Weighted clusters for a Kitaev–Heisenberg-type model on the honeycomb lattice, K = (1, 1), J = 1

Spins 1/2 with Pauli matrices σ = (X, Y, Z) sit on the infinite honeycomb lattice. Its 2D cell has four sites (A1 to A4), and A2(1,0) is A2 shifted by (1,0) cells. Each cell's six bonds form two symmetry classes:
class 1, K₁ = 1: x-bonds A1–A2(1,0), A3–A4(−1,0); y-bonds A1–A2, A3–A4 (making chains)
class 2, K₂ = 1: z-bonds A1–A4(0,−1), A2–A3 (making dimers)
H = Σ K σᵞᵢσᵞⱼ + J Σ σᵢ·σⱼ counts each bond once, with J = 1. Here γ is the bond's own axis. Bound the ground-state energy per site, e.

Bounds are rounded outwards (lower ones down, upper ones up), and a tiny safety margin can shift even round values. Unless stated otherwise, gaps and percentages come from the printed numbers.

Let k₁, k₂ be the means of ⟨σᵞσᵞ⟩ over each class and c₁, c₂ those of ⟨σ·σ⟩ over each class. Then e = k₁ + 0.5 k₂ + c₁ + 0.5 c₂. A symmetry that permutes the bonds' axes permutes X, Y and Z with them, by a rotation that includes time reversal if the permutation is odd. One bond is diagonal in Bell states, with levels −4, 0, 2, 2. Term by term, e ≥ −(3/2) × 4 = −6.0000.

Any state bounds e from above. These repeat a unit along the given cell vectors, perhaps with commuting or disjoint gates on top, so that interval arithmetic can evaluate them on the infinite lattice.
optimized unit | repeated by | e ≤
four unentangled spins | (1,0) (0,1) | −2 + 10⁻⁶
four spins with 6 commuting gates exp(−iθSᶻSᶻ), one a bond, in local axes | (1,0) (0,1) | −2.7732
one 16-site cluster | (2,1) (2,−1) | −2.7324
one 16-site cluster joined by four 4-site gates | (2,1) (2,−1) | −2.8749

For Anderson's cluster bound, spread one cell's total couplings, 4 for k₁, 2 for k₂, 4 for c₁ and 2 for c₂, over the matching terms in a cluster, to make an operator W. Averaged over its symmetry copies, ⟨W⟩ = 4e in the ground state, so e ≥ λ/4 for its lowest eigenvalue λ. The weights can be tuned, and other terms added with weights that cancel over equivalent places, since neither changes that average. These are six of 41 clusters tried with tuned weights, each the best trade-off of bound and simplicity in its size range, except IV, picked as a weaker contrast:
I, A1 with its three neighbours: A1, A4(0,−1), A2, A2(1,0)
II, A1 with two of its three neighbours and four further sites: A1, A2, A2(1,0), A3, A3(1,0), A1(1,0), A1(−1,0)
III, A1 with its three neighbours and five further sites: A1, A4(0,−1), A2, A2(1,0), A3, A3(1,0), A4, A1(1,0), A1(−1,0)
IV, a hexagon with four of its six neighbours: A1, A2, A3, A4, A3(1,0), A2(1,0), A1(1,0), A1(−1,0), A4(1,0), A4(−1,0)
V, A1 with its three neighbours and seven further sites: A1, A4(0,−1), A2, A2(1,0), A3, A3(1,0), A4, A3(0,−1), A3(1,−1), A1(1,0), A1(−1,0)
VI, A1 with its three neighbours and eight further sites: A1, A4(0,−1), A2, A2(1,0), A3, A3(1,0), A4, A3(0,−1), A3(1,−1), A1(1,0), A1(−1,0), A1(0,1)

The table has certified lower bounds on e, with the number of free weights in brackets. The gap is from a row's best bound to the best trial state's energy, relative to that energy's magnitude, 2.8749.
cluster | sites | bonds by class | equal weights | tuned weights | added pair terms | added four-site terms | gap | seconds
I | 4 | 2+1 | −3.3453 | none free | none free | none free | 16% | <0.1
II | 7 | 4+2 | −3.2856 | −3.2663 (2) | −3.1696 (14) | −3.1684 (33) | 10% | 0.4
III | 9 | 6+3 | −3.4115 | −3.1973 (6) | −3.1305 (31) | not run | 8.9% | 1
IV | 10 | 8+2 | −3.2540 | −3.2297 (2) | −3.1526 (15) | not run | 9.7% | 0.7
V | 11 | 8+3 | −3.2546 | −3.1067 (8) | −3.0455 (55) | not run | 5.9% | 9
VI | 12 | 8+4 | −3.2006 | −3.0975 (10) | −3.0283 (69) | not run | 5.3% | 13
On VI, tuned weights close 32% of the gap from −3.2006 and added pair terms 21%. The 9 sites of III beat the 10 of IV by 0.0221.

Number the sites of VI from 1 to 12. Each row's terms share its weight evenly.
for | terms | equal weight | mean in a ground state of that W | tuned weight
k₁ | 1–3, 1–4 | 1 | −0.403 | 2.12
k₁ | 2–8, 2–9 | 1 | −0.584 | 0.45
k₁ | 3–11, 4–10 | 1 | −0.628 | 0.83
k₁ | 5–7, 6–7 | 1 | −0.459 | 0.6
k₂ | 1–2 | 0.5 | −0.489 | 0.84
k₂ | 3–5, 4–6 | 1 | −0.587 | 1.04
k₂ | 7–12 | 0.5 | −0.720 | 0.12
c₁ | 1–3, 1–4 | 1 | −1.333 | 2.18
c₁ | 2–8, 2–9 | 1 | −1.853 | 0.77
c₁ | 3–11, 4–10 | 1 | −1.991 | 0.81
c₁ | 5–7, 6–7 | 1 | −1.494 | 0.24
c₂ | 1–2 | 0.5 | −1.091 | 1.05
c₂ | 3–5, 4–6 | 1 | −1.411 | 0.86
c₂ | 7–12 | 0.5 | −1.817 | 0.09
Equal weights let c₁ be −1.991 on 3–11 but −1.333 on the equivalent 1–3. Tuning gives these two terms the weights 0.41 and 1.1, and both means become −1.549 in a mixture of the tuned W's lowest states. With these rounded weights, interval Cholesky factorization proves W ≥ −12.3898, so e ≥ −3.0975.

That optimum still tells apart operators that the lattice makes equivalent. Added terms equalize the sets (a), (b) and (c) in turn, each the best of up to four tried, using eleven of the 59 further free weights.
set | added terms | mean just before its turn | weight
(a) | X₁X₁₂, Y₁Y₁₂ | 0.160 | −0.41
(a) | X₂X₇, Y₂Y₇ | 0.197 | −0.38
(a) | X₅X₈, Y₆Y₉ | 0.242 | 0.32
(a) | X₆X₉, Y₅Y₈ | 0.308 | 0.47
(b) | Z₁Z₁₂ | 0.208 | −0.29
(b) | Z₂Z₇ | 0.215 | −0.12
(b) | Z₅Z₈, Z₆Z₉ | 0.402 | 0.41
(c) | Z₁Z₅, Z₁Z₆ | 0.261 | −0.24
(c) | Z₁Z₈, Z₁Z₉ | 0.235 | −0.14
(c) | Z₂Z₃, Z₂Z₄ | 0.265 | −0.04
(c) | Z₃Z₇, Z₄Z₇ | 0.255 | 0.12
(c) | Z₆Z₁₀, Z₅Z₁₁ | 0.358 | 0.23
(c) | Z₅Z₁₂, Z₆Z₁₂ | 0.388 | 0.14
(c) | Z₉Z₁₀, Z₈Z₁₁ | 0.194 | −0.07
The 14 earlier weights are now 2.2, 0.75, 0.6, 0.45, 0.46, 1.27, 0.27, 2.23, 0.79, 0.84, 0.14, 1.34, 0.64, 0.02. With this rounding, W ≥ −12.2910, so e ≥ −3.0728, a gain of 0.0247. With unrounded weights, the three steps bring 29%, 47% and 24% of the gain. The table's −3.0283 comes from a separate certificate, with all 69 free weights tuned to seven decimals.

The best lower bound is the table's entry for VI with added pair terms, whose certificate isn't printed. So −3.0283 ≤ e ≤ −2.8749, which is 0.8749 to 1.0283 below the unentangled state's −2. Diagonalizing 16 sites with periods (2,1) (2,−1) gives an uncertified −3.0149.
uncertified mean | optimum of cluster VI | best trial state | difference × coefficient in e
k₁ | −0.5137 | −0.5242 | −0.0105
k₂ | −0.5101 | −0.4048 | 0.0527
c₁ | −1.5179 | −1.4071 | 0.1108
c₂ | −1.4831 | −1.4825 | 0.0003
The last column adds up to 0.1533, which differs from cluster VI's gap of 0.1534 owing to rounding.

Retuning cluster V, without added terms, at other values of J gives these bounds, beside its uncertified means:
J | e ≥ | k₁ | k₂ | c₁ | c₂
0.25 | −1.3808 | −0.55 | −0.53 | −1.48 | −1.59
0.5 | −1.9532 | −0.54 | −0.52 | −1.51 | −1.57
0.75 | −2.5292 | −0.54 | −0.52 | −1.53 | −1.56
1.25 | −3.6851 | −0.53 | −0.52 | −1.54 | −1.56
1.5 | −4.2640 | −0.53 | −0.52 | −1.54 | −1.56
2 | −5.4225 | −0.53 | −0.52 | −1.54 | −1.56
Used as a trial state at another J, the original ground state has energy e + (c₁ + 0.5 c₂)(J − 1), which can't be below that row's bound. Since e ≤ −2.8749, J = 2 gives c₁ + 0.5 c₂ ≥ (−5.4225 + 2.8749)/1 ≥ −2.548 and J = 0.25 gives c₁ + 0.5 c₂ ≤ (−1.3808 + 2.8749)/(−0.75) ≤ −1.992.